Choosing operators to bound an ionization energy: 6 electrons in 5 orbitals of [CH₂=CHCH₂···H···Cl]⁻ with H1 1.79 Å from C2 and 1.32 Å from Cl

The reacting complex [CH₂=CHCH₂···H···Cl]⁻, with H1 1.79 Å from C2 and 1.32 Å from Cl, in a straight line. We keep 6 electrons in 5 delocalized RHF/6-31G* orbitals, named by their main parts, and freeze the other 36. Filled in the mean field: 1 = s(H1) + sp(Cl→H1), 2 = sp(C2→H1) + p(C3) + p(C4), 3 = sp(Cl→H1) − sp(C2→H1) + p(C4). Empty: 4 = p(C3) − p(C4), 5 = s(H1) − sp(Cl→H1) − sp(C2→H1).

Let a_p and b_p remove an up and a down electron from orbital p, and E_pq = a_p†a_q + b_p†b_q. Then H = Σ h_pq E_pq + ½ Σ (pq|rs) (E_pq E_rs − δ_qr E_ps) is defined by these rounded integrals, with h_pq = h_qp and (pq|rs) = (qp|rs) = (rs|pq). Any others are set to zero. That can drop small repulsion integrals, apart from their mean field, which we add to h. With that and the rounding, this H is only a model of the active space. Energies are in millihartree.
h11 = −2113, h22 = −1507, h33 = −1504, h44 = −1133, h55 = −1282, h12 = −6, h13 = 38, h14 = 45, h15 = −142, h23 = 157, h24 = −62, h25 = 11, h34 = −99, h35 = −16, h45 = 54
(11|11) = 629, (11|22) = 197, (11|33) = 268, (11|44) = 185, (11|55) = 511, (22|22) = 369, (22|33) = 322, (22|44) = 392, (22|55) = 241, (33|33) = 368, (33|44) = 303, (33|55) = 323, (44|44) = 460, (44|55) = 223, (55|55) = 523
(12|12) = 15, (13|13) = 33, (14|14) = 10, (15|15) = 107, (23|23) = 110, (24|24) = 91, (25|25) = 23, (34|34) = 52, (35|35) = 60, (45|45) = 36
(11|12) = −45, (11|13) = 45, (11|14) = −3, (11|15) = 31, (11|23) = −81, (11|24) = −8, (11|25) = 33, (11|34) = 56, (11|35) = −70, (11|45) = −89, (22|12) = 21, (22|13) = −25, (22|14) = −6, (22|15) = 14, (22|23) = 34, (22|24) = 30, (22|25) = −15, (22|34) = −12, (22|35) = 42, (22|45) = 44, (33|12) = 24, (33|13) = −39, (33|14) = −15, (33|15) = 22, (33|23) = −49, (33|24) = −9, (33|25) = −36, (33|34) = 15, (33|35) = 56, (33|45) = 14, (44|12) = 17, (44|13) = −16, (44|14) = −2, (44|15) = 17, (44|23) = 75, (44|24) = 50, (44|34) = −26, (44|35) = 26, (44|45) = 57, (55|12) = −8, (55|13) = −9, (55|14) = −26, (55|15) = 84, (55|23) = −97, (55|25) = 4, (55|34) = 61, (55|35) = −22, (55|45) = −69
(12|13) = −21, (12|14) = −8, (12|15) = 17, (12|23) = −6, (12|24) = 5, (12|25) = −12, (12|35) = 21, (12|45) = 11, (13|14) = 15, (13|15) = −35, (13|23) = 17, (13|24) = −3, (13|25) = 17, (13|34) = −6, (13|35) = −28, (13|45) = −10, (14|15) = −31, (14|23) = 8, (14|24) = 3, (14|25) = 5, (14|34) = −3, (14|35) = −5, (14|45) = 4, (15|23) = −7, (15|24) = 2, (15|25) = −3, (15|34) = 6, (15|35) = −4, (15|45) = −18, (23|24) = −11, (23|25) = 18, (23|34) = −58, (23|35) = −27, (23|45) = 25, (24|25) = 14, (24|34) = 43, (24|35) = 14, (24|45) = 16, (25|34) = 3, (25|35) = −32, (25|45) = −11, (34|35) = 10, (34|45) = −13, (35|45) = 30

Let E₁ be the lowest energy of this finite-basis H for 6 electrons with total spin 0 (sector 1), and E₂ that for 5 electrons with total spin 1/2 (sector 2), in the same orbitals. To bound E₂ − E₁ we need both energies from both sides. ⟨H⟩ is linear in the moments γ_pq = ⟨E_pq⟩ and Γ(pq|rs) = ⟨E_pq E_rs⟩ − δ_qr γ_ps, the spin-free one- and two-electron reduced density matrices (RDMs). As H is real, we can take the state to be real, with γ_pq = γ_qp and Γ(pq|rs) = Γ(rs|pq) = Γ(qp|sr). Minimizing ⟨H⟩ over all values of the moments that meet a chosen set of necessary conditions is a semidefinite program, and gives a lower bound (the variational 2-RDM method, or bootstrap).

Our operators are the excitations E_pq, the triplet excitations M_pq = √6 b_p†a_q, the singlet pairs S_pq = b_q a_p + b_p a_q, the triplet pairs T_pq = √6 a_q a_p, the hole pairs S† and T†, and c_p = √2 a_p and c†. The square roots only clear fractions. Averaging a state over all directions of its spin leaves γ and Γ unchanged, so we always do so, for trial states too. Then γ and Γ determine the averages of our operators' products. Normal ordering gives
⟨E_pq†E_rs⟩ = δ_pr γ_qs + Γ(qp|rs)
⟨M_pq†M_rs⟩ = 3δ_pr γ_qs − Γ(qp|rs) − 2Γ(qs|rp)
⟨S_pq†S_rs⟩ = Γ(pr|qs) + Γ(ps|qr)
⟨T_pq†T_rs⟩ = Γ(pr|qs) − Γ(ps|qr)
For holes, add 2δ_pq w_rs + 2δ_rs w_pq − δ_ps w_rq − δ_rq w_ps to each Γ(pq|rs), where w = δ − γ.

The N-representability conditions that we impose are:
- Sum rules, two for the number of electrons and one for the total spin: in sector 1, Σ γ_pp = 6, Σ_r Γ(pq|rr) = 5γ_pq and Σ_r Γ(pr|rq) = −γ_pq, and in sector 2, Σ γ_pp = 5, Σ_r Γ(pq|rr) = 4γ_pq and Σ Γ(pq|qp) = −4.
- Box bounds: 0 ≤ γ_pp ≤ 2, 0 ≤ Γ(pp|qq) ≤ 4, and any other γ is within ±1 and Γ within ±2.
- ⟨A†A⟩ ≥ 0 for each single operator A above.
- The square O†O has ⟨O†O⟩ ≥ 0 for every real combination O of the operators in a chosen basis, so that their moment matrix ⟨A†B⟩ is positive semidefinite. It has a block for each type of operator, and the constant 1 counts as type E. Complete blocks give the P (S, T), Q (S†, T†) and G (E, M) conditions.

This H is small enough to diagonalize, so we do that first. To make a trial state for each sector, we take the main kets of its exact lowest state, and optimize and round their amplitudes. Each trial state, which we don't normalize, gives an upper bound. In its kets, pq creates the singlet pair a_p†b_q† + a_q†b_p†, pp creates a_p†b_p†, and a lone p creates a_p†.
ψ₁ = 200|11 22 33⟩ − 22|11 33 44⟩ + 14|11 23 44⟩ − 13|11 22 44⟩ − 11|22 33 55⟩ − 10|11 22 55⟩ − 5|11 23 55⟩ + 4|11 22 34⟩ − 4|11 33 45⟩ + 4|22 33 45⟩ − 3|11 33 55⟩ − 2|11 22 45⟩ + 2|11 24 33⟩ − 2|11 24 35⟩ + 2|11 44 55⟩ − |15 22 34⟩ − |23 44 55⟩ + |33 44 55⟩
Its energy is U₁ ≈ −6082.884, and its correlation energy, counted from its first ket, is 33. The orbitals hold 1.99, 1.96, 1.97, 0.05 and 0.02 electrons, each rounded separately.

ψ₂ = 200|11 22 3⟩ − 27|11 44 3⟩ − 23|11 34 2⟩ + 20|11 22 5⟩ − 19|11 33 2⟩ + 14|11 44 2⟩ − 13|22 55 3⟩ + 11|11 23 5⟩ − 6|11 45 3⟩ + 6|15 22 3⟩ − 6|22 33 5⟩ − 6|22 35 1⟩ − 4|11 33 4⟩ + 4|11 33 5⟩ − 4|11 44 5⟩ + 4|22 45 3⟩ + 4|25 33 1⟩ + 3|11 23 4⟩ − 3|11 55 2⟩ − 3|11 55 3⟩ − 3|14 22 3⟩ − 2|11 35 4⟩ + 2|14 33 2⟩ + 2|22 33 4⟩ + 2|33 55 2⟩ + 2|34 55 2⟩ + 2|44 55 3⟩ + |12 45 3⟩ − |15 34 2⟩ − |15 44 3⟩ − |22 44 3⟩
Its energy is U₂ ≈ −6005.382, and its correlation energy, counted from the determinant of its most occupied natural orbitals, is 43. The orbitals hold 1.98, 1.91, 1.00, 0.07 and 0.03 electrons, each rounded separately. We also solve each sector with complete blocks beforehand, and use those bounds and the exact energies to decide when to stop.

Each sector's gap is its U minus its lower bound, a gain is a rise of that bound, and the window on E₂ − E₁ is the sum of the two gaps. We use one basis for both sectors. We start with the operators that act only within orbitals {1, 5}, {2, 4} or {3}:
Complete blocks: c, c†
Block E: 1, E11, E15, E22, E24, E33, E42, E44, E51, E55
Block M: M11, M15, M22, M24, M33, M42, M44, M51, M55
Block S: S11, S15, S22, S24, S33, S44, S55
Block S†: S11†, S15†, S22†, S24†, S33†, S44†, S55†
Block T: T15, T24
Block T†: T15†, T24†
The bounds are then −14969 and −15167.

At each step we look for single operators or groups of up to three that would rule out either sector's minimizer, and shortlist them by cheap estimates that use the trial states. We try each candidate by solving both sectors again, and keep the one that narrows the window most per operator. Those that we show or work through are picked afterwards: the winner, the best for each sector alone, and a sample that favours the better ones. We give each with the lowest eigenvalue that its block would have at each sector's minimizer. It can gain only where that is negative. Choices are made before rounding, and ties or very near ties are broken arbitrarily. Gains, losses and computed bounds follow from the rounded gaps, so a very small gain or loss shows as zero. Moments, matrix entries, weights and other diagnostics are each rounded from unrounded values, so they can disagree in the last digits, or show as zero when small. Numbers are computed in floating point unless they are called proved. Proved bounds are rounded outwards, and their differences come from the printed numbers. By the minimizer we mean the optimal moments, taken near their analytic centre if they aren't unique.

The dual solution is a certificate: it writes ⟨H⟩ as the bound plus nonnegative terms, such as weighted squares. A term's slack is its value in ψ, so the slacks add up to the gap and show where the bound, or ψ, falls short. In a tight certificate, an operator's square can therefore have a large weight only if the operator nearly annihilates ψ. A certificate's split into squares isn't unique, so squares that we quote in different places can come from different splits.

Step 1. The gaps are 8886 and 9162. We try 26 candidates, and show 8.
The minimizer in sector 2 has Γ(44|45) = −2 (0.01 in ψ₂; coefficient 114 in ⟨H⟩, counting every term with this moment), Γ(45|55) = 2 (0.00 in ψ₂; coefficient −138 in ⟨H⟩), γ44 = 0.36, γ45 = −0.24, γ55 = 0.16, Γ(44|44) = 0.29, Γ(44|55) = 0.33, Γ(45|54) = −0.16 and Γ(55|55) = 0.16. For O = E45 + 0.7 E44 − 0.7 E55,
⟨O†O⟩ = [γ55 + Γ(45|54)] + 0.49[γ44 + Γ(44|44)] + 0.49[γ55 + Γ(55|55)] + 1.4[γ45 + Γ(44|45)] − 1.4Γ(45|55) − 0.98Γ(44|55) = 0.00 + 0.32 + 0.16 − 3.14 − 2.80 − 0.32 = −5.78, against 0.13 in ψ₂.
add | eigenvalue in sector 1 | in sector 2 | gain in sector 1 | in sector 2
E23 | −5.5 | −5.9 | 1344 | 1236
E35, E54 | −8.7 | −9.0 | 2369 | 2347
E45 | −5.5 | −5.7 | 1291 | 1360
E45, E53 | −8.1 | −8.9 | 2228 | 2312
M12 | −16 | −16 | 651 | 686
M23 | −14 | −15 | 1178 | 1100
M43 | −12 | −14 | 803 | 964
M45 | −16 | −16 | 1049 | 1050
We keep E45. Since E45 takes an electron from the nearly empty orbital 5, it nearly annihilates ψ₂, and its square averages to only 0.034 there. The new certificate in sector 2 has E45 in the square of E11 − 0.86 E45 − 0.42 E44 − 1.44 + …, with weight 120, and its cross terms with E45 supply 86 of the coefficient 114 of Γ(44|45) in ⟨H⟩.

Step 2. The gaps are 7595 and 7802. We try 23 candidates, and show 8.
Sector 1. Slack in each block or other part of the certificate, leaving out any that rounds to zero: box bounds 7541, E 10, M 4, S 7, S† 5, c 14, c† 14.
Sector 1. Terms with most slack, taking at most one from each block: 208(2 + Γ(23|44)) has 406; 166(2 + Γ(22|23)) has 331.
The minimizer in sector 1 has Γ(23|42) = 2 (−0.03 in ψ₁; coefficient −22 in ⟨H⟩), Γ(22|34) = 2 (0.07 in ψ₁; coefficient −24 in ⟨H⟩), γ22 = 1.96, γ44 = 0.04, Γ(22|22) = 1.96, Γ(33|44) = 0.07 and Γ(34|43) = −0.04. For O = M22 + M34,
⟨O†O⟩ = [3γ22 − 3Γ(22|22)] + [3γ44 − 2Γ(33|44) − Γ(34|43)] − 2[Γ(22|34) + 2Γ(23|42)] = 0.00 + 0.02 − 12.00 = −11.98, against 0.1 in ψ₁.
add | eigenvalue 1 | eigenvalue 2 | gain 1 | gain 2
E23 | −5.9 | −6.0 | 1464 | 1303
E32 | −5.8 | −6.0 | 1405 | 1269
M21 | −16 | −15 | 631 | 605
M32 | −14 | −14 | 1075 | 991
M34 | −14 | −14 | 1316 | 1116
S23 | −8.5 | −10 | 787 | 804
S12†, S13† | −15 | −14 | 1585 | 1354
S23† | −9.4 | −10 | 1165 | 1036
We keep E23. Since E23 puts an electron into the nearly full orbital 2, it nearly annihilates ψ₁, and its square averages to only 0.047 there. The new certificate in sector 1 has E23 in the square of E44 + 0.93 E23 + 0.16 E45 − 2.38 + …, with weight 168, and its cross terms with E23 supply all of the coefficient 50 of Γ(23|54) in ⟨H⟩.

Step 3. The gaps are 6131 and 6499. We try 24 candidates, and show 6.
Sector 2. Slack by part: box bounds 6287, single operators 7, E 30, M 87, S 1, S† 17, c 37, c† 33.
Sector 2. The off-diagonal moments that lower the minimizer's energy most, relative to ψ₂, are Γ(11|35) = 2 (0.20 in ψ₂; coefficient −140 in ⟨H⟩), Γ(34|55) = −2 (0.00 in ψ₂; coefficient 122 in ⟨H⟩), Γ(11|34) = −2 (0.01 in ψ₂; coefficient 112 in ⟨H⟩) and Γ(33|35) = −2 (0.00 in ψ₂; coefficient 112 in ⟨H⟩).
The minimizer in sector 1 has Γ(11|34) = −2 (0.07 in ψ₁; coefficient 112 in ⟨H⟩) and Γ(33|34) = 1.90 (0.04 in ψ₁; coefficient 30 in ⟨H⟩). For A = E34, B = E11 and C = E33,
⟨A†A⟩ = γ44 + Γ(34|43) = 0.18
⟨A†B⟩ = Γ(11|34) = −2, ⟨B†B⟩ = γ11 + Γ(11|11) = 3.94
⟨A†C⟩ = γ34 + Γ(33|34) = 2.28, ⟨B†C⟩ = Γ(11|33) = 3.61, ⟨C†C⟩ = γ33 + Γ(33|33) = 3.61
So O = A + 0.7B − 0.7C has ⟨O†O⟩ = −5.7, against 0.04 in ψ₁.
add | eigenvalue 1 | eigenvalue 2 | gain 1 | gain 2
E12, E31, E35 | −11 | −11 | 2676 | 2592
E12, E35, E53 | −11 | −11 | 2116 | 2111
E34 | −6.2 | −5.8 | 1201 | 1043
E35 | −6.3 | −6.7 | 1177 | 1087
M21 | −15 | −14 | 568 | 537
S34 | −8.4 | −8.0 | 681 | 569
We keep E35. The new certificate in sector 1 has E35 in the square of E33 + 0.81 E22 + 0.7 E35 − 0.19 E23 − 3.49 + …, with weight 199, and its cross terms with E35 supply all of the coefficient −54 of Γ(23|53) in ⟨H⟩.

Step 4. The gaps are 4954 and 5412. We try 25 candidates, and show 8.
The minimizer in sector 1 has Γ(15|43) = −2 (0.00 in ψ₁; coefficient 12 in ⟨H⟩), γ44 = 0.36, γ55 = 0.63, Γ(15|51) = −0.60 and Γ(34|43) = −0.33. For O = E15 + E34,
⟨O†O⟩ = [γ55 + Γ(15|51)] + [γ44 + Γ(34|43)] + 2Γ(15|43) = 0.03 + 0.03 − 4.00 = −3.94, against 0.03 in ψ₁.
add | eigenvalue 1 | eigenvalue 2 | gain 1 | gain 2
E12, E31 | −9.1 | −10 | 1499 | 1505
E13, E21 | −9.2 | −10 | 1474 | 1577
E25 | −6.0 | −5.8 | 563 | 626
E34 | −5.9 | −6.6 | 1140 | 1122
M14 | −12 | −14 | 433 | 445
M31 | −12 | −12 | 517 | 570
M32 | −8.4 | −9.3 | 462 | 555
M34 | −11 | −11 | 694 | 688
We keep E34.

Step 5. The gaps are 3814 and 4290. We try 25 candidates, and show 8.
Sector 1. Terms with most slack: 134(2 + Γ(11|13)) has 268; 130(2 − Γ(11|12)) has 260; 72(2 − Γ(25|33)) has 144.
Sector 2. Slack by part: box bounds 4045, single operators 3, E 77, M 84, S 10, S† 10, c 8, c† 53.
The minimizer in sector 2 has Γ(11|13) = −2 (0.00 in ψ₂; coefficient 90 in ⟨H⟩), γ11 = 1.85, γ13 = 0.25, γ33 = 1.19, Γ(11|11) = 1.78, Γ(11|33) = 2.36 and Γ(13|31) = −1.19. For O = M11 − M13,
⟨O†O⟩ = [3γ11 − 3Γ(11|11)] + [3γ33 − 2Γ(11|33) − Γ(13|31)] − 2[3γ13 − 3Γ(11|13)] = 0.21 + 0.04 − 13.50 = −13.25, against 0.1 in ψ₂.
add | eigenvalue 1 | eigenvalue 2 | gain 1 | gain 2
E12, E13 | −7.6 | −10 | 1483 | 1655
E13 | −6.6 | −6.7 | 754 | 863
E13, E21, E25 | −11 | −11 | 2221 | 2321
E14 | −6.4 | −6.7 | 518 | 486
E21, E31 | −7.3 | −10 | 1401 | 1486
M12, M21, M23 | −25 | −27 | 938 | 1158
M12, M21, M25 | −25 | −26 | 1108 | 1155
M13 | −13 | −14 | 613 | 715
We keep E13.

Step 6. The gaps are 3060 and 3427. We try 24 candidates, and show 9.
The minimizer in sector 2 has Γ(12|31) = 2 (−0.09 in ψ₂; coefficient −42 in ⟨H⟩), γ22 = 0.90, γ23 = 0.63, γ33 = 1.33, Γ(12|21) = −0.90 and Γ(13|31) = −1.10. For O = E12 − E13,
⟨O†O⟩ = [γ22 + Γ(12|21)] + [γ33 + Γ(13|31)] − 2[γ23 + Γ(12|31)] = 0.00 + 0.23 − 5.26 = −5.03, against 0.02 in ψ₂.
add | eigenvalue 1 | eigenvalue 2 | gain 1 | gain 2
E12 | −5.9 | −6.8 | 729 | 792
E14, E25, E52 | −10 | −10 | 1481 | 1550
E21 | −6.1 | −6.5 | 750 | 741
E25 | −6.6 | −6.6 | 733 | 709
E54 | −3.8 | −4.0 | 438 | 366
M12, M21, M23 | −24 | −25 | 854 | 1033
S23 | −6.0 | −6.6 | 315 | 334
S12† | −10 | −10 | 608 | 554
S23† | −6.7 | −6.8 | 346 | 331
We keep E12.

Step 7. The gaps are 2331 and 2635. We try 24 candidates, and show 8.
Sector 2. Slack by part: box bounds 2439, single operators 2, E 94, M 62, S 2, S† 8, c 26, c† 2.
The minimizer in sector 1 has Γ(14|15) = 2 (0.04 in ψ₁; coefficient −62 in ⟨H⟩) and Γ(12|13) = 2 (0.00 in ψ₁; coefficient −42 in ⟨H⟩). For A = S11, B = S45, C = S23 and D = S34,
⟨A†A⟩ = 2Γ(11|11) = 3.69
⟨A†B⟩ = 2Γ(14|15) = 4, ⟨B†B⟩ = Γ(44|55) + Γ(45|54) = 0.15
⟨A†C⟩ = 2Γ(12|13) = 4, ⟨B†C⟩ = Γ(24|35) + Γ(25|34) = −2.02, ⟨C†C⟩ = Γ(22|33) + Γ(23|32) = 1.04
⟨A†D⟩ = 2Γ(13|14) = −4, ⟨B†D⟩ = Γ(34|45) + Γ(35|44) = 1.91, ⟨C†D⟩ = Γ(23|34) + Γ(24|33) = 0.35, ⟨D†D⟩ = Γ(33|44) + Γ(34|43) = 1.06
So O = A − B − 0.8C + 0.8D has ⟨O†O⟩ = −22, against 5.1 in ψ₁.
add | eigenvalue 1 | eigenvalue 2 | gain 1 | gain 2
E14 | −6.7 | −7.1 | 595 | 540
E25 | −6.5 | −6.9 | 772 | 736
M23, M25, M52 | −18 | −21 | 726 | 791
M41 | −10 | −11 | 251 | 248
M52 | −10 | −13 | 222 | 266
S23, S34 | −7.6 | −8.0 | 454 | 492
S23, S34, S45 | −10 | −10 | 886 | 861
S45 | −6.3 | −6.6 | 290 | 295
We keep E25.

Step 8. The gaps are 1559 and 1899. We try 26 candidates, and show 8.
Sector 1. Slack by part: box bounds 1290, single operators 1, E 222, M 10, S 8, S† 17, c 11.
Sector 1. Terms with most slack: the square of E44 + 0.96 E45 + 0.52 E22 − 2.27 + … with weight 65 has 147; 64(2 − Γ(25|35)) has 125.
Sector 2. Slack by part: box bounds 1678, single operators 1, E 113, M 77, S 6, S† 9, c 13, c† 2.
The minimizer in sector 2 has Γ(13|45) = 2 (0.00 in ψ₂; coefficient −20 in ⟨H⟩), Γ(35|45) = −2 (0.00 in ψ₂; coefficient 60 in ⟨H⟩), γ33 = 1.16, γ44 = 0.42, γ55 = 0.53, Γ(13|31) = −1.00, Γ(13|53) = 0.07, Γ(35|53) = −0.13 and Γ(45|54) = 0. For O = E54 − 0.8 E13 + 0.7 E35,
⟨O†O⟩ = [γ44 + Γ(45|54)] + 0.64[γ33 + Γ(13|31)] + 0.49[γ55 + Γ(35|53)] − 1.6Γ(13|45) + 1.4Γ(35|45) − 1.12Γ(13|53) = 0.42 + 0.10 + 0.20 − 3.20 − 2.80 − 0.08 = −5.36, against 0.10 in ψ₂.
add | eigenvalue 1 | eigenvalue 2 | gain 1 | gain 2
E14 | −6.3 | −7.1 | 494 | 549
E31 | −4.1 | −4.0 | 330 | 293
E53 | −3.9 | −4.2 | 428 | 489
E54 | −3.8 | −4.0 | 415 | 380
M14 | −11 | −13 | 343 | 418
M14, M41, M43 | −16 | −20 | 415 | 528
S45 | −5.2 | −5.3 | 285 | 250
S45† | −6.0 | −5.6 | 270 | 245
We keep E14, which moves an electron from p(C3) − p(C4) to s(H1) + sp(Cl→H1).

Step 9. The gaps are 1065 and 1350. We try 24 candidates, and show 8.
The minimizer in sector 2 has Γ(12|23) = 2 (0.00 in ψ₂; coefficient −12 in ⟨H⟩) and Γ(12|35) = −2 (−0.01 in ψ₂; coefficient 42 in ⟨H⟩). For A = E21, B = E23 and C = E35,
⟨A†A⟩ = γ11 + Γ(12|21) = 0.96
⟨A†B⟩ = γ13 + Γ(12|23) = 2.14, ⟨B†B⟩ = γ33 + Γ(23|32) = 0.59
⟨A†C⟩ = Γ(12|35) = −2, ⟨B†C⟩ = Γ(23|53) = 0.33, ⟨C†C⟩ = γ55 + Γ(35|53) = 0.32
So O = A − 0.8B + 0.8C has ⟨O†O⟩ = −5.5, against 0.11 in ψ₂.
add | eigenvalue 1 | eigenvalue 2 | gain 1 | gain 2
E21 | −2.7 | −3.1 | 181 | 207
E32 | −3.9 | −4.9 | 318 | 466
E53 | −3.8 | −4.5 | 395 | 497
M23, M31 | −8.5 | −9.2 | 231 | 252
M34 | −4.9 | −4.7 | 72 | 68
M35, M54 | −6.4 | −8.2 | 139 | 200
S12†, S23†, S34† | −7.8 | −8.4 | 515 | 536
S23† | −5.2 | −5.4 | 207 | 196
We keep E53.

Step 10. The gaps are 670 and 853. We try 23 candidates, and show 9.
Sector 1. Terms with most slack: 50(2 + Γ(23|45)) has 100; 42(2 − Γ(12|13)) has 84.
The minimizer in sector 2 has Γ(34|45) = 2 (0.00 in ψ₂; coefficient −26 in ⟨H⟩), Γ(13|45) = 2 (0.00 in ψ₂; coefficient −20 in ⟨H⟩), γ33 = 1.58, γ44 = 0.30, Γ(13|31) = −1.41, Γ(13|43) = 0.03, Γ(34|43) = −0.10 and Γ(45|54) = 0.03. For O = E54 − 0.7 E13 − 0.7 E34,
⟨O†O⟩ = [γ44 + Γ(45|54)] + 0.49[γ33 + Γ(13|31)] + 0.49[γ44 + Γ(34|43)] − 1.4Γ(13|45) − 1.4Γ(34|45) + 0.98Γ(13|43) = 0.33 + 0.08 + 0.10 − 2.80 − 2.80 + 0.03 = −5.06, against 0.13 in ψ₂.
add | eigenvalue 1 | eigenvalue 2 | gain 1 | gain 2
E21 | −2.0 | −2.5 | 100 | 127
E31 | −4.4 | −4.6 | 339 | 363
E32 | −3.9 | −4.6 | 299 | 373
E54 | −2.7 | −3.3 | 180 | 227
M13 | −2.4 | −4.8 | 33 | 65
M25, M32 | −7.0 | −6.5 | 149 | 137
S34 | −2.7 | −2.6 | 57 | 55
S12† | −4.0 | −3.8 | 71 | 70
S23† | −4.1 | −4.4 | 96 | 104
We keep E31.

Step 11. The gaps are 331 and 490. We try 22 candidates, and show 8.
Sector 1. Slack by part: box bounds 228, E 94, M 5, S 2, S† 2.
Sector 1. Terms with most slack: 50(2 + Γ(23|45)) has 100; 36(2 + Γ(23|25)) has 72.
The minimizer in sector 2 has Γ(12|23) = 2 (0.00 in ψ₂; coefficient −12 in ⟨H⟩), Γ(14|23) = −2 (−0.02 in ψ₂; coefficient 16 in ⟨H⟩), γ22 = 1.05 (1.91 in ψ₂), γ24 = 0.01, γ44 = 0.29, Γ(12|21) = −0.97, Γ(12|41) = −0.03, Γ(14|41) = −0.20 and Γ(23|32) = −0.77. For O = E32 − 0.7 E12 + 0.7 E14,
⟨O†O⟩ = [γ22 + Γ(23|32)] + 0.49[γ22 + Γ(12|21)] + 0.49[γ44 + Γ(14|41)] − 1.4Γ(12|23) + 1.4Γ(14|23) − 0.98[γ24 + Γ(12|41)] = 0.28 + 0.04 + 0.04 − 2.80 − 2.80 + 0.02 = −5.22, against 1.0 in ψ₂.
add | eigenvalue 1 | eigenvalue 2 | gain 1 | gain 2
E21 | −0.24 | −1.5 | 8 | 30
E32 | −3.4 | −4.2 | 237 | 302
M25, M32, M34 | −7.1 | −6.6 | 193 | 175
M35 | −2.3 | −5.1 | 11 | 67
S35 | −3.3 | −4.0 | 150 | 157
S23† | −0.54 | −1.5 | 14 | 20
T35 | −1.6 | −1.6 | 62 | 61
T35† | −1.6 | −0.29 | 66 | 2
We keep E32. To see why E34 and E32 go together, note that E34|11 34 2⟩ = −2 E32|11 22 3⟩ and E34|11 23 4⟩ = E32|11 22 3⟩. In ψ₂, |11 34 2⟩, |11 23 4⟩ and |11 22 3⟩ have amplitudes −23, 3 and 200, so they cancel in E34 − 0.24 E32. Its square averages to 0.021 in ψ₂, against 0.084 for E34 alone. The new certificate in sector 2 has E32 in the square of E34 − 0.71 E23 − 0.71 E44 − 0.61 E32 − 0.48 E45 + …, with weight 86, and its cross terms with E32 supply all of the coefficient 50 of Γ(23|45) in ⟨H⟩.

Step 12. The gaps are 94.0 and 188.0. We try 23 candidates, and show 6.
Sector 1. Terms with most slack: the square of E45 + 0.94 E33 − 0.88 E25 − 3.48 + … with weight 80 has 21; 6.0(2 + Γ(25|34)) has 12.
The minimizer in sector 2 has Γ(34|45) = 2 (0.00 in ψ₂; coefficient −26 in ⟨H⟩), Γ(25|34) = −2 (0.00 in ψ₂; coefficient 6 in ⟨H⟩), γ33 = 1.04, γ35 = 0.13, γ55 = 0.07, Γ(25|52) = 0.03, Γ(25|54) = 0.01, Γ(34|43) = 0.20 and Γ(45|54) = 0.04. For O = E43 − 0.9 E45 + 0.8 E25,
⟨O†O⟩ = [γ33 + Γ(34|43)] + 0.81[γ55 + Γ(45|54)] + 0.64[γ55 + Γ(25|52)] − 1.8[γ35 + Γ(34|45)] + 1.6Γ(25|34) − 1.44Γ(25|54) = 1.24 + 0.09 + 0.06 − 3.83 − 3.20 − 0.01 = −5.65, against 0.87 in ψ₂.
add | eigenvalue 1 | eigenvalue 2 | gain 1 | gain 2
E43 | −2.1 | −3.1 | 44.4 | 109.3
M25, M43 | −1.2 | −1.8 | 19.7 | 31.7
M43 | −0.38 | −1.0 | 9.7 | 18.0
S23 | −0.62 | −1.0 | 17.6 | 24.4
S45 | −0.18 | −0.38 | 4.9 | 7.9
S23† | −0.37 | −0.57 | 12.2 | 17.7
We keep E43. The new certificate in sector 2 has E43 in the square of E24 − 0.66 E23 + 0.6 E34 − 0.45 E45 + 0.34 E43 + …, with weight 85, and its cross terms with E43 supply all of the coefficient −26 of Γ(34|45) in ⟨H⟩.

Step 13. The gaps are 49.6 and 78.7. We try 25 candidates, and show 6.
Sector 1. Off the diagonal, the energy is lowered most by Γ(25|35) = 0.27 (0.05 in ψ₁; coefficient −64 in ⟨H⟩), Γ(35|45) = −0.24 (0.00 in ψ₁; coefficient 60 in ⟨H⟩), Γ(14|15) = 0.25 (0.04 in ψ₁; coefficient −62 in ⟨H⟩) and Γ(11|45) = 0.09 (0.02 in ψ₁; coefficient −178 in ⟨H⟩).
The minimizer in sector 2 has γ22 = 1.72 (1.91 in ψ₂), Γ(12|22) = −0.19 (0.00 in ψ₂; coefficient 42 in ⟨H⟩), Γ(12|21) = −1.67 (−1.90 in ψ₂; coefficient 15 in ⟨H⟩), Γ(11|22) = 3.40 and Γ(22|22) = 1.49. For O = M12 − 0.6 M22,
⟨O†O⟩ = [3γ22 − 2Γ(11|22) − Γ(12|21)] + 0.36[3γ22 − 3Γ(22|22)] + 3.6Γ(12|22) = 0.03 + 0.25 − 0.68 = −0.40, against 0.11 in ψ₂.
add | eigenvalue 1 | eigenvalue 2 | gain 1 | gain 2
E52 | −0.083 | −0.12 | 6.2 | 8.7
E54 | −0.26 | −0.33 | 12.2 | 19.3
M12 | −0.014 | −0.43 | 0.2 | 4.2
S14, S23, S34 | −0.57 | −0.64 | 13.3 | 14.5
S34 | −0.42 | −0.27 | 4.8 | 3.1
S45 | −0.21 | −0.41 | 4.6 | 9.3
We keep E54. The new certificate in sector 2 has E54 in the square of E11 + 0.94 E55 − 0.61 E54 − 1.09 + …, with weight 64, and its cross terms with E54 supply −79 of the coefficient −178 of Γ(11|45) in ⟨H⟩.

Step 14. The gaps are 37.4 and 59.4. We try 25 candidates, and show 9.
The minimizer in sector 2 has Γ(14|15) = 0.34 (0.04 in ψ₂; coefficient −62 in ⟨H⟩), γ11 = 1.955, γ44 = 0.11, γ55 = 0.05, Γ(11|11) = 1.93, Γ(44|55) = 0.08 and Γ(45|54) = −0.03. For O = S11† − 0.3 S45†,
⟨O†O⟩ = [4 − 4γ11 + 2Γ(11|11)] + 0.09[2 − γ44 − γ55 + Γ(44|55) + Γ(45|54)] − 1.2Γ(14|15) = 0.04 + 0.17 − 0.41 = −0.20, against 0.15 in ψ₂.
add | eigenvalue 1 | eigenvalue 2 | gain 1 | gain 2
E21 | −0.13 | −0.21 | 3.8 | 9.2
E41 | −0.055 | −0.072 | 6.1 | 8.2
E52 | −0.063 | −0.079 | 5.2 | 6.9
M12 | −0.043 | −0.33 | 0.4 | 4.5
M14 | −0.20 | −0.35 | 3.5 | 5.9
M25 | −0.047 | −0.21 | 0.2 | 2.4
S23 | −0.28 | −0.30 | 5.8 | 4.6
S45† | −0.23 | −0.32 | 7.5 | 8.1
T12†, T14† | −0.033 | −0.18 | 1.0 | 4.9
We keep S45†.

Step 15. The gaps are 29.94 and 51.3. We try 27 candidates, and show 8.
The minimizer in sector 1 has Γ(12|15) = −0.18 (0.00 in ψ₁; coefficient 34 in ⟨H⟩), γ11 = 1.98, γ22 = 1.94, γ55 = 0.05, Γ(11|11) = 1.98, Γ(22|55) = 0.06 and Γ(25|52) = 0.00. For O = S11† + S25†,
⟨O†O⟩ = [4 − 4γ11 + 2Γ(11|11)] + [2 − γ22 − γ55 + Γ(22|55) + Γ(25|52)] + 4Γ(12|15) = 0.04 + 0.07 − 0.72 = −0.61, against 0.047 in ψ₁.
add | eigenvalue 1 | eigenvalue 2 | gain 1 | gain 2
E21 | −0.17 | −0.21 | 4.97 | 10.0
E52 | −0.045 | −0.062 | 4.22 | 5.5
S23 | −0.28 | −0.29 | 5.79 | 4.7
S12† | −0.066 | −0.20 | 1.34 | 3.1
S23† | −0.20 | −0.39 | 6.57 | 7.6
S25† | −0.32 | −0.35 | 3.74 | 3.9
T12†, T25† | −0.029 | −0.11 | 0.31 | 3.2
T25† | 0.0037 | −0.065 | 0.00 | 1.1
We keep E21.

Step 16. The gaps are 24.97 and 41.3. We try 28 candidates, and show 7.
The minimizer in sector 2 has Γ(25|35) = 0.22 (0.01 in ψ₂; coefficient −64 in ⟨H⟩) and Γ(33|35) = 0.05 (0.00 in ψ₂; coefficient 112 in ⟨H⟩). For A = E35, B = E33 and C = E52,
⟨A†A⟩ = γ55 + Γ(35|53) = 0.047
⟨A†B⟩ = γ35 + Γ(33|35) = 0.196, ⟨B†B⟩ = γ33 + Γ(33|33) = 1.45
⟨A†C⟩ = Γ(25|35) = 0.218, ⟨B†C⟩ = Γ(25|33) = −0.16, ⟨C†C⟩ = γ22 + Γ(25|52) = 1.78
So O = A − 0.15B − 0.1C has ⟨O†O⟩ = −0.010, against 0.032 in ψ₂.
add | eigenvalue 1 | eigenvalue 2 | gain 1 | gain 2
E52 | −0.054 | −0.064 | 5.96 | 7.0
M25, M34, M43 | −0.27 | −0.19 | 4.03 | 4.7
M32 | −0.043 | −0.0033 | 0.46 | 0.1
M53 | −0.0069 | −0.046 | 0.06 | 0.7
S23 | −0.30 | −0.31 | 9.01 | 5.8
S13† | −0.077 | −0.031 | 1.14 | 0.3
S23† | −0.21 | −0.30 | 9.08 | 6.8
We keep S23†. Note that S23†|11 23 44⟩ = −S44†|11 22 33⟩. These kets have amplitudes 14 and 200 in ψ₁, so they cancel in S23† + 0.07 S44†. Its square averages to 0.0027 in ψ₁, against 0.022 for S23† alone. The new certificate in sector 1 has S23† in the square of S23† − 0.16 S15† − 0.15 S24† + 0.09 S44† − 0.09 S55† + …, with weight 117, and its cross terms with S23† supply −40 of the coefficient −64 of Γ(25|35) in ⟨H⟩.

Step 17. The gaps are 15.89 and 34.5. We try 29 candidates, and show 10.
Sector 1. Terms with most slack: the square of E33 + 0.89 E22 + 0.81 E35 − 3.73 + … with weight 132 has 4.0; the square of S23† − 0.75 S11† − 0.36 S33† − 0.3 S15† + … with weight 67 has 2.8.
Sector 2. Terms with most slack: the square of E25 + 0.77 E11 + 0.62 E44 − 2.03 + … with weight 73 has 9; the square of S23† − 0.5 S15† − 0.37 S33† − 0.17 S22† + … with weight 51 has 4.3.
Sector 2. Off the diagonal, the energy is lowered most by Γ(11|35) = 0.31 (0.20 in ψ₂; coefficient −140 in ⟨H⟩), γ23 = 0.059 (0.090 in ψ₂; coefficient 314 in ⟨H⟩), Γ(11|25) = −0.24 (−0.11 in ψ₂; coefficient 66 in ⟨H⟩) and Γ(25|35) = 0.12 (0.01 in ψ₂; coefficient −64 in ⟨H⟩).
The minimizer in sector 2 has γ33 = 1.07 (1.00 in ψ₂). For A = S33†, B = S11† and C = S35†,
⟨A†A⟩ = 4 − 4γ33 + 2Γ(33|33) = 0.00
⟨A†B⟩ = 2Γ(13|13) = 0.00, ⟨B†B⟩ = 4 − 4γ11 + 2Γ(11|11) = 0.05
⟨A†C⟩ = −2γ35 + 2Γ(33|35) = −0.26, ⟨B†C⟩ = 2Γ(13|15) = 0.20, ⟨C†C⟩ = 2 − γ33 − γ55 + Γ(33|55) + Γ(35|53) = 0.90
So O = A − 0.5B + 0.4C has ⟨O†O⟩ = −0.13, against 0.054 in ψ₂.
add | eigenvalue 1 | eigenvalue 2 | gain 1 | gain 2
E41 | −0.011 | −0.014 | 1.14 | 1.9
E52 | −0.023 | −0.053 | 2.66 | 5.2
M12 | −0.042 | −0.057 | 0.50 | 0.7
M25, M35, M52 | −0.18 | −0.14 | 2.77 | 2.2
M53 | −0.0068 | −0.057 | 0.13 | 1.1
S34 | −0.00047 | −0.045 | 0.00 | 1.1
S12† | −0.058 | −0.050 | 1.36 | 0.4
S13† | −0.063 | −0.031 | 1.52 | 0.5
S35† | −0.059 | −0.19 | 2.46 | 8.0
T34† | −0.052 | 0.0091 | 2.84 | 0.0
We keep S35†. Note that S33†|11 22 5⟩ = −2 S35†|11 22 3⟩. These kets have amplitudes 20 and 200 in ψ₂, so they cancel in S33† + 0.2 S35†. Its square averages to 0.021 in ψ₂, against 0.057 for S33† alone. The new certificate in sector 2 has S35† in the square of S23† − 0.95 S33† + 0.76 S11† − 0.39 S35† + …, with weight 30, and its cross terms with S35† supply −23 of the coefficient −54 of Γ(23|35) in ⟨H⟩.

Step 18. The gaps are 13.43 and 26.45. We try 26 candidates, and show 8.
Sector 1. Slack by part: E 8.6, M 0.6, S 0.3, S† 3.5, T† 0.4.
Sector 1. Off the diagonal, the energy is lowered most by Γ(11|23) = 0.01 (−0.04 in ψ₁; coefficient −162 in ⟨H⟩), Γ(22|35) = −0.10 (0.00 in ψ₁; coefficient 84 in ⟨H⟩), Γ(25|35) = 0.15 (0.05 in ψ₁; coefficient −64 in ⟨H⟩) and Γ(33|35) = −0.05 (0.00 in ψ₁; coefficient 112 in ⟨H⟩).
The minimizer in sector 1 has γ44 = 0.070 (0.054 in ψ₁) and γ23 = −0.005 (−0.022 in ψ₁; coefficient 314 in ⟨H⟩). For A = T24† and B = T34†,
⟨A†A⟩ = 6 − 3γ22 − 3γ44 + Γ(22|44) − Γ(24|42) = 0.001
⟨A†B⟩ = −3γ23 + Γ(23|44) − Γ(24|43) = −0.039, ⟨B†B⟩ = 6 − 3γ33 − 3γ44 + Γ(33|44) − Γ(34|43) = 0.01
So O = A + 0.9B has ⟨O†O⟩ = −0.061, against 0.0080 in ψ₁.
add | eigenvalue 1 | eigenvalue 2 | gain 1 | gain 2
E52 | −0.021 | −0.044 | 1.86 | 4.22
M23, M32 | −0.10 | −0.022 | 2.50 | 0.42
M25, M52, M53 | −0.037 | −0.11 | 0.39 | 1.40
M32 | −0.030 | −0.014 | 0.42 | 0.26
S23 | −0.050 | −0.12 | 1.15 | 2.00
S13† | −0.072 | −0.041 | 2.02 | 0.60
S34† | −0.039 | −0.081 | 0.77 | 3.16
T34† | −0.036 | 0.024 | 1.69 | 0.00
We keep E52.

Step 19. The gaps are 11.57 and 22.23. We try 26 candidates, and show 9.
Sector 1. Terms with most slack: the square of E22 + 0.95 E44 + 0.92 E33 − 3.79 + … with weight 146 has 3.2; the square of S11† − 0.95 S23† + 0.65 S33† + 0.27 S15† + … with weight 65 has 1.9.
The minimizer in sector 2 has Γ(13|14) = −0.10 (−0.01 in ψ₂; coefficient 30 in ⟨H⟩) and γ33 = 1.07 (1.00 in ψ₂). For A = S23†, B = S11† and C = S34†,
⟨A†A⟩ = 2 − γ22 − γ33 + Γ(22|33) + Γ(23|32) = 0.042
⟨A†B⟩ = 2Γ(12|13) = −0.011, ⟨B†B⟩ = 4 − 4γ11 + 2Γ(11|11) = 0.06
⟨A†C⟩ = −γ24 + Γ(23|34) + Γ(24|33) = 0.217, ⟨B†C⟩ = 2Γ(13|14) = −0.20, ⟨C†C⟩ = 2 − γ33 − γ44 + Γ(33|44) + Γ(34|43) = 0.92
So O = A − 0.7B − 0.4C has ⟨O†O⟩ = −0.052, against 0.077 in ψ₂.
add | eigenvalue 1 | eigenvalue 2 | gain 1 | gain 2
E41 | −0.010 | −0.014 | 0.93 | 1.85
M12 | −0.037 | −0.024 | 0.50 | 0.10
M13, M23, M32 | −0.12 | −0.060 | 3.51 | 0.74
M23 | −0.039 | −0.014 | 0.63 | 0.17
M23, M32 | −0.10 | −0.014 | 2.42 | 0.17
M45 | −0.037 | −0.084 | 0.29 | 1.06
S13† | −0.068 | −0.048 | 1.97 | 0.70
S34† | −0.027 | −0.086 | 0.47 | 3.51
T12, T25, T34 | 0.014 | −0.042 | 0.00 | 0.27
We keep S34†. Note that S23†|11 34 2⟩ = −S34†|11 22 3⟩ and S23†|11 23 4⟩ = 2 S34†|11 22 3⟩. In ψ₂, |11 34 2⟩, |11 23 4⟩ and |11 22 3⟩ have amplitudes −23, 3 and 200, so they cancel in S23† − 0.14 S34†. Its square averages to 0.027 in ψ₂, against 0.054 for S23† alone. The new certificate in sector 2 has S34† in the square of S23† − 0.45 S15† − 0.41 S11† − 0.17 S34† + …, with weight 67, and its cross terms with S34† supply −23 of the coefficient −116 of Γ(23|34) in ⟨H⟩.

Step 20. The gaps are 11.10 and 18.72. We try 29 candidates, and show 8.
The minimizer in sector 1 has Γ(11|13) = −0.014 (0.000 in ψ₁; coefficient 90 in ⟨H⟩) and Γ(11|33) = 3.899 (3.934 in ψ₁). For A = S13†, B = S11† and C = S23†,
⟨A†A⟩ = 2 − γ11 − γ33 + Γ(11|33) + Γ(13|31) = 0.001
⟨A†B⟩ = −2γ13 + 2Γ(11|13) = −0.032, ⟨B†B⟩ = 4 − 4γ11 + 2Γ(11|11) = 0.03
⟨A†C⟩ = −γ12 + Γ(12|33) + Γ(13|32) = −0.021, ⟨B†C⟩ = 2Γ(12|13) = −0.016, ⟨C†C⟩ = 2 − γ22 − γ33 + Γ(22|33) + Γ(23|32) = 0.03
So O = A + 0.7B + 0.5C has ⟨O†O⟩ = −0.054, against 0.0081 in ψ₁.
add | eigenvalue 1 | eigenvalue 2 | gain 1 | gain 2
E41 | −0.010 | −0.010 | 0.93 | 1.36
M13, M23, M32 | −0.11 | −0.065 | 4.21 | 0.76
M23 | −0.039 | −0.017 | 1.01 | 0.16
M32 | −0.031 | −0.0039 | 0.53 | 0.06
M45 | −0.036 | −0.042 | 0.36 | 0.56
S23 | −0.039 | −0.071 | 0.84 | 0.97
S12† | −0.053 | −0.13 | 1.15 | 0.76
S13† | −0.060 | −0.052 | 1.97 | 0.82
We keep S13†.

Step 21. The gaps are 9.13 and 17.90. We try 27 candidates, and show 9.
Sector 1. Slack by part: E 6.3, M 0.3, S 0.1, S† 2.0, T† 0.4.
Sector 1. Off the diagonal, the energy is lowered most by Γ(22|35) = −0.07 (0.00 in ψ₁; coefficient 84 in ⟨H⟩), Γ(33|35) = −0.04 (0.00 in ψ₁; coefficient 112 in ⟨H⟩), Γ(25|33) = 0.06 (0.00 in ψ₁; coefficient −72 in ⟨H⟩) and γ15 = 0.013 (0.000 in ψ₁; coefficient −284 in ⟨H⟩).
Sector 2. Slack by part: E 12.2, M 1.8, S 0.3, S† 3.5, T 0.1.
Sector 2. Terms with most slack: the square of E23 + 0.77 E44 − 0.61 E34 − 0.6 E35 + … with weight 73 has 3.0; the square of S11† − 0.83 S23† + 0.5 S15† − 0.22 S22† + … with weight 58 has 1.7; the square of M11 + 0.42 M55 − 0.11 M22 − 0.09 M24 + … with weight 58 has 1.3.
The minimizer in sector 1 has Γ(22|35) = −0.07 (0.00 in ψ₁; coefficient 84 in ⟨H⟩) and γ44 = 0.063 (0.054 in ψ₁). For A = S34†, B = S25† and C = S23†,
⟨A†A⟩ = 2 − γ33 − γ44 + Γ(33|44) + Γ(34|43) = 0.002
⟨A†B⟩ = Γ(23|54) + Γ(24|53) = 0.015, ⟨B†B⟩ = 2 − γ22 − γ55 + Γ(22|55) + Γ(25|52) = 0.023
⟨A†C⟩ = −γ24 + Γ(23|34) + Γ(24|33) = 0.004, ⟨B†C⟩ = −γ35 + Γ(22|35) + Γ(23|52) = −0.015, ⟨C†C⟩ = 2 − γ22 − γ33 + Γ(22|33) + Γ(23|32) = 0.03
So O = A − 0.6B − 0.3C has ⟨O†O⟩ = −0.013, against 0.016 in ψ₁.
add | eigenvalue 1 | eigenvalue 2 | gain 1 | gain 2
E41 | −0.0058 | −0.010 | 0.65 | 1.34
M12 | −0.023 | −0.031 | 0.41 | 0.17
M23, M25, M43 | −0.026 | −0.069 | 0.73 | 1.15
M23, M25, M45 | −0.032 | −0.055 | 0.94 | 0.84
M23, M32 | −0.065 | −0.011 | 2.35 | 0.16
M25, M34, M43 | −0.025 | −0.059 | 0.92 | 1.02
S23 | −0.028 | −0.069 | 0.40 | 0.89
S12† | −0.042 | −0.12 | 0.90 | 1.22
S25† | −0.022 | −0.015 | 1.20 | 0.51
We keep S12†.

Step 22. The gaps are 8.23 and 16.68. We try 29 candidates, and show 8.
Sector 1. Terms with most slack: the square of E44 + E22 + 0.81 E35 − 3.47 + … with weight 135 has 2.3; the square of S23† − 0.86 S11† − 0.83 S33† − 0.34 S22† + … with weight 68 has 1.2.
The minimizer in sector 1 has Γ(22|35) = −0.07 (0.00 in ψ₁; coefficient 84 in ⟨H⟩) and Γ(33|44) = 0.060 (0.071 in ψ₁). For A = S34†, B = S25† and C = S23†,
⟨A†A⟩ = 2 − γ33 − γ44 + Γ(33|44) + Γ(34|43) = 0.002
⟨A†B⟩ = Γ(23|54) + Γ(24|53) = 0.012, ⟨B†B⟩ = 2 − γ22 − γ55 + Γ(22|55) + Γ(25|52) = 0.024
⟨A†C⟩ = −γ24 + Γ(23|34) + Γ(24|33) = 0.004, ⟨B†C⟩ = −γ35 + Γ(22|35) + Γ(23|52) = −0.017, ⟨C†C⟩ = 2 − γ22 − γ33 + Γ(22|33) + Γ(23|32) = 0.031
So O = A − 0.6B − 0.4C has ⟨O†O⟩ = −0.010, against 0.016 in ψ₁.
add | eigenvalue 1 | eigenvalue 2 | gain 1 | gain 2
E41 | −0.0031 | −0.0074 | 0.46 | 1.01
M13 | −0.0042 | −0.010 | 0.05 | 0.16
M23 | −0.019 | −0.0036 | 0.42 | 0.14
M25, M43, M52 | −0.021 | −0.063 | 0.26 | 1.00
M31 | −0.000073 | −0.0037 | 0.00 | 0.19
M32 | −0.0079 | −0.0013 | 0.16 | 0.08
S45 | −0.00069 | −0.021 | 0.00 | 0.12
S25† | −0.021 | −0.017 | 1.29 | 0.81
We keep S25†. The operator S25† − 1.3 S35† puts an electron into the combination of orbitals φ2 − 1.3φ3 (where φ_p is orbital p), which already holds 1.99 electrons. So its square averages to only 0.0028 in ψ₁, against 0.034 for S25† alone. The new certificate in sector 1 has S25† in the square of S33† − 0.83 S23† + 0.7 S34† − 0.69 S25† + 0.59 S35† + …, with weight 35, and its cross terms with S25† supply −28 of the coefficient −64 of Γ(25|53) in ⟨H⟩.

Step 23. The gaps are 6.94 and 15.87. We try 31 candidates, and show 8.
add | eigenvalue 1 | eigenvalue 2 | gain 1 | gain 2
E41 | −0.0029 | −0.0080 | 0.38 | 1.06
M23, M32 | −0.049 | −0.010 | 1.75 | 0.23
M45 | −0.011 | −0.032 | 0.10 | 0.35
M53 | −0.0025 | −0.022 | 0.08 | 0.32
S23 | −0.028 | −0.076 | 0.60 | 0.95
S45 | −0.00013 | −0.017 | 0.00 | 0.09
T25† | −0.0019 | 0.0080 | 0.09 | 0.00
T34† | −0.018 | 0.0082 | 0.76 | 0.00
We keep S23.

Step 24. The gaps are 6.34 and 14.92. We try 26 candidates, and show 7.
add | eigenvalue 1 | eigenvalue 2 | gain 1 | gain 2
E41 | −0.0038 | −0.0090 | 0.39 | 1.14
M23 | −0.012 | −0.0052 | 0.32 | 0.08
S13 | −0.0027 | −0.0055 | 0.10 | 0.17
T13, T25, T34 | 0.0034 | −0.033 | 0.00 | 0.66
T34 | 0.0037 | −0.015 | 0.00 | 0.15
T13†, T14†, T25† | −0.0064 | −0.010 | 0.18 | 0.11
T34† | −0.014 | 0.0064 | 0.87 | 0.00
We keep E41, which moves an electron from s(H1) + sp(Cl→H1) to p(C3) − p(C4).

Step 25. The gaps are 5.95 and 13.78. We try 27 candidates, and show 10.
add | eigenvalue 1 | eigenvalue 2 | gain 1 | gain 2
M23, M32 | −0.040 | −0.0080 | 1.61 | 0.24
M34 | −0.0020 | −0.019 | 0.04 | 0.14
M53 | −0.0034 | −0.028 | 0.12 | 0.49
S13 | −0.0016 | −0.0039 | 0.07 | 0.11
S34 | −0.0048 | −0.030 | 0.05 | 0.76
S45 | −0.014 | −0.056 | 0.35 | 0.64
S14† | −0.014 | −0.016 | 0.39 | 0.15
T13, T25, T34 | 0.0026 | −0.025 | 0.00 | 0.43
T34 | 0.0030 | −0.013 | 0.00 | 0.09
T34† | −0.014 | 0.0039 | 0.94 | 0.00
We keep S45.

Step 26. The gaps are 5.60 and 13.14. We try 28 candidates, and show 8.
Sector 1. Terms with most slack: the square of E44 + 0.94 E22 + 0.81 E33 − 3.48 + … with weight 96 has 1.4; the square of S11† + 0.42 S15† − 0.42 S23† + 0.22 S34† + … with weight 127 has 0.5.
add | eigenvalue 1 | eigenvalue 2 | gain 1 | gain 2
M23, M34, M45 | −0.016 | −0.051 | 0.57 | 0.65
M32 | −0.0036 | −0.0011 | 0.10 | 0.07
M34, M45 | −0.011 | −0.041 | 0.16 | 0.44
S34 | −0.0054 | −0.041 | 0.07 | 0.79
S35 | −0.000051 | −0.013 | 0.00 | 0.19
S14† | −0.014 | −0.014 | 0.49 | 0.14
T34 | 0.0040 | −0.013 | 0.00 | 0.09
T34† | −0.012 | 0.0044 | 0.84 | 0.00
We keep S34. Note that S34|11 34 2⟩ = −2 S23|11 22 3⟩ and S34|11 23 4⟩ = S23|11 22 3⟩. In ψ₂, |11 34 2⟩, |11 23 4⟩ and |11 22 3⟩ have amplitudes −23, 3 and 200, so they cancel in S34 − 0.24 S23. Its square averages to 0.011 in ψ₂, against 0.075 for S34 alone. The new certificate in sector 2 has S34 in the square of S34 + 0.43 S24 − 0.26 S23 − 0.17 S44 + …, with weight 68, and its cross terms with S34 supply −35 of the coefficient −116 of Γ(23|34) in ⟨H⟩.

With 26 operators added, the gaps are 5.53 and 12.35. We stop here to keep the program small. Complete blocks would leave 1.928 and 6.51. This is what each of the earlier choices is now worth:
operators | loss in sector 1 if removed | in sector 2
E45 | 3.95 | 27.0
E23 | 1.08 | 22.2
E35 | 3.30 | 53.6
E34 | 20.59 | 20.6
E13 | 1.19 | 36.4
E12 | 0.94 | 3.13
E25 | 0.37 | 28.1
E14 | 1.48 | 115.1
E53 | 1.63 | 2.46
E31 | 0.32 | 4.47
E32 | 0.44 | 5.57
E43 | 2.00 | 4.08
E54 | 3.75 | 6.53
S45† | 2.44 | 2.82
E21 | 0.38 | 0.74
S23† | 3.09 | 7.30
S35† | 2.00 | 6.64
E52 | 0.33 | 2.15
S34† | 0.53 | 1.87
S13† | 1.18 | 0.66
S12† | 0.84 | 0.79
S25† | 1.38 | 0.29
S23 | 1.02 | 2.17
E41 | 0.37 | 1.14
S45 | 0.37 | 0.67

The sum-of-squares certificate for the conditions that we chose, rounded to rational numbers and verified in exact arithmetic, proves E₁ ≥ −6088.42. These are some of its main squares:
weight | operator | slack
195 | S11† − 0.11 S12† + 0.11 S13† − 0.11 S35† + … | 0.3
180 | E44 + 0.8 E22 + 0.63 E33 − 2.84 + … | 1.0
109 | M22 + 0.93 M33 + 0.91 M44 + 0.45 M55 + … | 0.2
72 | S44 + 0.35 S45 + 0.14 S23 + 0.13 S22 + … | 0.1

The sum-of-squares certificate for the conditions that we chose, rounded to rational numbers and verified in exact arithmetic, proves E₂ ≥ −6017.74. These are some of its main squares:
weight | operator | slack
185 | S11† + 0.17 S15† + 0.09 S55† + 0.08 S13† + … | 0.6
126 | E11 + 0.77 E55 − 0.61 E35 − 1.29 + … | 1.1
78 | E35 − 0.64 E23 − 0.45 E13 + 0.48 + … | 1.0
62 | S44 + 0.22 S23 − 0.21 S34 + 0.17 S22 + … | 0.5

With the trial states, we have proved −6088.42 ≤ E₁ ≤ −6082.88 and −6017.74 ≤ E₂ ≤ −6005.38, and so 65.14 ≤ E₂ − E₁ ≤ 83.04. In particular, sector 1 is the lower. This holds for this rounded H, and is not a bound for the real molecule. Our earlier diagonalization gave E₂ − E₁ ≈ 77.26.